A trapped atom with Weyl spin–orbit coupling

A spin-½ particle in three continuum dimensions has H = ½p² + ½r² + σ·p, with Pauli matrices σ and ħ = m = 1. Enclose E, the lowest level of total angular momentum J = 3/2.

Bounds, including intermediate ones, are rounded outwards (lower ones down, upper ones up). Relative gaps and percentages come from the printed numbers.

The oscillator states (n, ℓ) in this sector have ℓ = 1 or 2, and energy 2n + ℓ + 3/2. The term in σ·p joins (n, 1) to (n, 2), with the squared element (n + 5/2), and (n, 2) to (n + 1, 1), with (n + 1). The sector is a chain with energies aᵢ and bonds bᵢ from i to i + 1:
i | n, ℓ | aᵢ | bᵢ²
0 | 0, 1 | 2.5 | 2.5
1 | 0, 2 | 3.5 | 1
2 | 1, 1 | 4.5 | 3.5
3 | 1, 2 | 5.5 | 2
4 | 2, 1 | 6.5 | 4.5
5 | 2, 2 | 7.5 | 3
6 | 3, 1 | 8.5 | 5.5
7 | 3, 2 | 9.5 | 4
8 | 4, 1 | 10.5 | 6.5
9 | 4, 2 | 11.5 | 5

Since H = ½(p + σ)² + ½r² − 1.5, the diamagnetic inequality gives H ≥ 1.5 − 1.5 = 0.

Cutting the chain gives upper bounds. For lower bounds, Cauchy–Schwarz trades each bond b of the tail for shifts −w and −b²/w of its two sites. If the tail then stays above ε, there are at most as many levels below ε as negative pivots dᵢ = aᵢ − ε − bᵢ²/dᵢ₊₁.

Keep 4 sites, with w alternating between 0.5 and 0.78 from b₃ on. Site 4 becomes 6.5 − 0.78 − 2/0.5 ≥ 1.7200, and site 5 becomes 7.5 − 0.5 − 4.5/0.78 ≥ 1.2307. Every two sites these rise by 0 and 0.72. At ε = 1.1837:
  d₃ = 4.3163 − 0.5 ≈ 3.8163
  d₂ = 3.3163 − 3.5/3.8163 ≈ 2.3992
  d₁ = 2.3163 − 1/2.3992 ≈ 1.89949
  d₀ = 1.3163 − 2.5/1.89949 ≈ 0.00016
With no negative pivots, E ≥ 1.1837. The plain cut at ε = 1.1905 has
  d₃ = 4.3095
  d₂ = 3.3095 − 3.5/4.3095 ≈ 2.49734
  d₁ = 2.3095 − 1/2.49734 ≈ 1.909074
  d₀ = 1.3095 − 2.5/1.909074 ≈ −0.000035
With one negative pivot, E ≤ 1.1905.

Keep 8 sites, with w alternating between 0.5 and 0.67 from b₇ on. Site 8 becomes 10.5 − 0.67 − 4/0.5 ≥ 1.83000000, and site 9 becomes 11.5 − 0.5 − 6.5/0.67 ≥ 1.29850746. Every two sites these rise by 0 and 0.51. At ε = 1.18471212:
  d₇ = 8.31528788 − 0.5 ≈ 7.81528788
  d₆ = 7.31528788 − 5.5/7.81528788 ≈ 6.611539012
  d₅ = 6.31528788 − 3/6.611539012 ≈ 5.8615357363
  d₄ = 5.31528788 − 4.5/5.8615357363 ≈ 4.5475709876
  d₃ = 4.31528788 − 2/4.5475709876 ≈ 3.8754926563
  d₂ = 3.31528788 − 3.5/3.8754926563 ≈ 2.4121768925
  d₁ = 2.31528788 − 1/2.4121768925 ≈ 1.9007245853
  d₀ = 1.31528788 − 2.5/1.9007245853 ≈ 0.0000000054
With no negative pivots, E ≥ 1.18471212. The plain cut at ε = 1.18471268 has
  d₇ = 8.31528732
  d₆ = 7.31528732 − 5.5/8.3153 ≈ 6.6539
  d₅ = 6.31528732 − 3/6.6539 ≈ 5.86442
  d₄ = 5.31528732 − 4.5/5.86442 ≈ 4.547948
  d₃ = 4.31528732 − 2/4.547948 ≈ 3.8755286
  d₂ = 3.31528732 − 3.5/3.8755286 ≈ 2.4121847
  d₁ = 2.31528732 − 1/2.4121847 ≈ 1.900725367
  d₀ = 1.31528732 − 2.5/1.900725367 ≈ −0.000000014
With one negative pivot, E ≤ 1.18471268.

In exact arithmetic, with gaps relative to the oscillator energy 1:
sites | first w | lower | upper | relative gap | seconds
1 | 1.4 | 1.0 | 2.6 | 1.6 | 0.03
2 | 0.5 | 1.14 | 1.35 | 0.21 | 0.04
3 | 0.92 | 1.183 | 1.229 | 0.046 | 0.04
4 | 0.5 | 1.1837 | 1.1905 | 0.0068 | 0.04
5 | 0.78 | 1.18469 | 1.18565 | 9.6e-4 | 0.04
6 | 0.5 | 1.184703 | 1.184792 | 8.9e-5 | 0.04
8 | 0.5 | 1.18471212 | 1.18471268 | 5.6e-7 | 0.04
10 | 0.5 | 1.1847121671 | 1.1847121692 | 2.1e-9 | 0.04

The eigenstate's weights on sites 0 to 7 are about 0.5430, 0.3757, 0.0645, 0.0150, 0.0015, 1.9e-4, 1.3e-5 and 1.2e-6 (uncertified). Second-order perturbation theory from site 0 gives 2.5 − 2.5/1 ≈ 0.000, which is below the best lower bound by 118% of 1.

The lowest level at four values of J:
J | without σ·p | lower | upper
1/2 | 1.5 | 0.52313 | 0.52314
3/2 | 2.5 | 1.18471 | 1.18472
5/2 | 3.5 | 1.90621 | 1.90623
7/2 | 4.5 | 2.66368 | 2.66369
Of these, J = 1/2 is the lowest.